A Delsarte–Yudin test of orthogonal simplices with 2, 4 and 5 vertices as a ground state of 1/r² on S⁷

N = 11 classical particles lie on the unit sphere in ℝ⁸, and r is the chord between two. The energy E sums 1/r² over all 55 pairs, and E₀ is its minimum. The candidate is the vertices of regular simplices of 2, 4 and 5 points, centred at 0 in mutually orthogonal subspaces.

Bounds are rounded outwards (lower ones down, upper ones up). Unlike other decimals, differences from a bound (also as percentages) use its printed value.

The simplices contain 1 pair with inner product −1, 6 pairs with inner product −1/3 and 10 pairs with inner product −1/4, and the other 38 pairs are orthogonal.

With t = x·y = 1 − r²/2, a pair has f(t) = 1/(2 − 2t). The zonal polynomials of S⁷ are P₁ = t, P₂ = (8t² − 1)/7, P₃ = (10t³ − 3t)/7, … Decimals are calculated from unrounded values, and then rounded.
t | partners n (mean) | f | P₂ | P₃
−1 | 2/11 | 1/4 | 1 | −1
−1/3 | 12/11 | 3/8 | −1/63 | 17/189
−1/4 | 20/11 | 2/5 | −1/14 | 19/224
0 | 76/11 | 1/2 | −1/7 | 0
So E/N = ½ Σ n f = 51/22. The candidate's structure factors S_k = 1 + Σ n P_k are S₁ = 0, S₂ = 1/21, S₃ = 5935/5544, so it's a 1-design. Any configuration's S_k are sums of squares, and for h = Σ c_k P_k,
2E/N = 11c₀ − h(1) + Σ n (f − h) + Σ_(k≥1) c_k S_k.
A bound needs h ≤ f and c₁, c₂, … ≥ 0.

Interpolating f at its own −1, −1/3, −1/3, −1/4, −1/4, 0, 0 gives Newton coefficients 1/4, 3/16, 9/64, 9/80, 9/100, 9/100, 9/100, and h = 74261/128000 + (5461/8000) P₁ + (3321/5120) P₂ + (971/2000) P₃ + (273/1000) P₄ + (171/1600) P₅ + (297/12800) P₆. It proves E₀/N ≥ 1.7909, and misses the candidate by (c₂S₂ + c₃S₃ + c₄S₄ + c₅S₅ + c₆S₆)/2 ≈ 0.527.

In an ideal 2-design, the 10 partners would have Σt = −1, Σt² = 3/8. Radau quadrature puts them at −1 and the root of 72t + 5, with weights 0.33, 9.67. The divided differences of f at −1, −5/72, −5/72 are
order 0: 1/4, 36/77, 36/77
order 1: 18/77, 2592/5929
order 2: 1296/5929
Newton's products expand as
t + 1 = 1 + P₁
(t + 1)(t + 5/72) = 7/36 + (77/72) P₁ + (7/8) P₂
So h = 1783/3388 + (36/77) P₁ + (162/847) P₂. The slack f − h = (1296/5929)(t + 1)(t + 5/72)²/(1 − t) is nonnegative on [−1, 1). Hence E₀/N ≥ (11c₀ − h(1))/2 = (11 × 1783/3388 − 365/308)/2, and
2.3019 ≤ E₀/N ≤ 2.3182.

These bounds differ by 0.0163, which is 2.4% of the 0.682 saved over random positions. Of the slack, 25.6% comes from t = −1/3, 23.9% from t = −1/4, 22.4% from t = 0 and 28.1% from S₂. The best of 100 numerical descents has the candidate's energy, to 0.01% of the gap, so its optimality is left open here.

Lower degrees give 2.272 (degree 1, contacts at −0.1).